Cutting the trivinylmethyl radical into fragments: lower bounds in the Hubbard model

The molecule is C₇H₉, with the SMILES [CH2]C=C(C=C)C=C. Its seven carbons, numbered in that order, have one π orbital each, and the six bonds are 1–2–3–4–5, 6–7 and 3–6. The Hamiltonian is H = −t Σ hᵢⱼ + U Σ nᵢ↑nᵢ↓, where hᵢⱼ = Σσ (c†ᵢσ cⱼσ + h.c.) hops along a bond. Here t = 1 and U = 12, so energies are in units of t.

We bound E₀, the lowest energy of this finite lattice model with seven π electrons, using interacting pieces of at most five atoms.

Bounds are rounded outwards (lower ones down, upper ones up). Gaps and percentages come from the printed numbers.

From above, the best determinant found gives −0.993 and a Lanczos vector of spin 1/2 over 1225 determinants gives E₀ ≤ −1.405, with a hopping energy of −2.74. For a lower bound, put xᵢ = nᵢ − 1 and qᵢ = xᵢ²/2. Since Σxᵢ = 0, the on-site terms equal 12Σqᵢ. If H is cut into pieces, E₀ is at least the sum of their lowest eigenvalues, each taken over all electron numbers N and spins S (Anderson's bound).

Start with the connected triples. Each term is shared equally among those of the six pieces that contain it. Like pieces share a row.

piece | how many | N, S | energy ≥
−h₁₂ − (1/3)h₂₃ + 12q₁ + 4q₂ + 2q₃ | 3 | 3, 1/2 | −0.5139
−(1/3)(h₂₃ + h₃₄) + 4(q₂ + q₄) + 2q₃ | 3 | 3, 1/2 | −0.2111

So E₀ ≥ −3×0.5139 − 3×0.2111 = −2.1750. The pieces' ground states disagree: ⟨h₂₃⟩ is 0.30 in {1, 2, 3} but 0.60 in {2, 3, 6} (the symmetry-averaged trial state has 0.36), and ⟨q₃⟩ is 0.008 in {1, 2, 3} but 0.031 in {3, 4, 6} (the trial state has 0.022). Moving a little of a term to the piece where it contributes the higher energy raises the sum.

The next table tunes the shares, then adds a free-electron piece that spans the whole graph (its minimum is −Σ|one-electron levels|), and then lets overlapping pieces trade terms Sᵢ·Sⱼ, xᵢxⱼ and longer hops that cancel in the sum. A piece that lies inside a larger one is dropped.

pieces | how many | atoms in each | equal | tuned | free piece | trades | gap/hopping energy | seconds
bonds | 6 | 2 | −3.378 | −3.187 | −3.187 | −3.187 | 65% | 0.4
stars (an atom and its neighbours) | 4 | 3–4 | −1.922 | −1.531 | −1.531 | −1.503 | 3.6% | 0.9
connected triples | 6 | 3 | −2.175 | −1.657 | −1.657 | −1.630 | 8.2% | 0.7
connected sets of four | 7 | 4 | −2.086 | −1.531 | −1.531 | −1.492 | 3.2% | 1.4
bonds with all their neighbours | 3 | 5 | −1.992 | −1.484 | −1.484 | −1.458 | 1.9% | 1.2

For the bonds with all their neighbours, the three steps remove 87%, 0% and 4% of the equal shares' gap.

Here is a whole certificate on the bonds with all their neighbours, with the shares from the column “trades” rounded. One piece is left with no terms. Copies are images under the symmetries of H. A piece's slack is its mean in the symmetry-averaged trial state less its bound.

piece | copies | N, S | energy ≥ | slack
−h₁₂ − 0.78h₂₃ − 0.11(h₃₄ + h₃₆) + 12q₁ + 11.84q₂ + 4q₃ + 0.08(q₄ + q₆) − 1.32x₂x₃ + 0.05(x₂x₄ + x₂x₆) + 0.66(x₃x₄ + x₃x₆) − 0.1x₄x₆ − 0.02(S₂·S₄ + S₂·S₆) + 0.04S₄·S₆ | 3 | 5, 1/2 | −0.489 | 0.021

So E₀ ≥ −3×0.489 = −1.467. The best entry in the table of all the cuts gives −1.458 ≤ E₀ ≤ −1.405.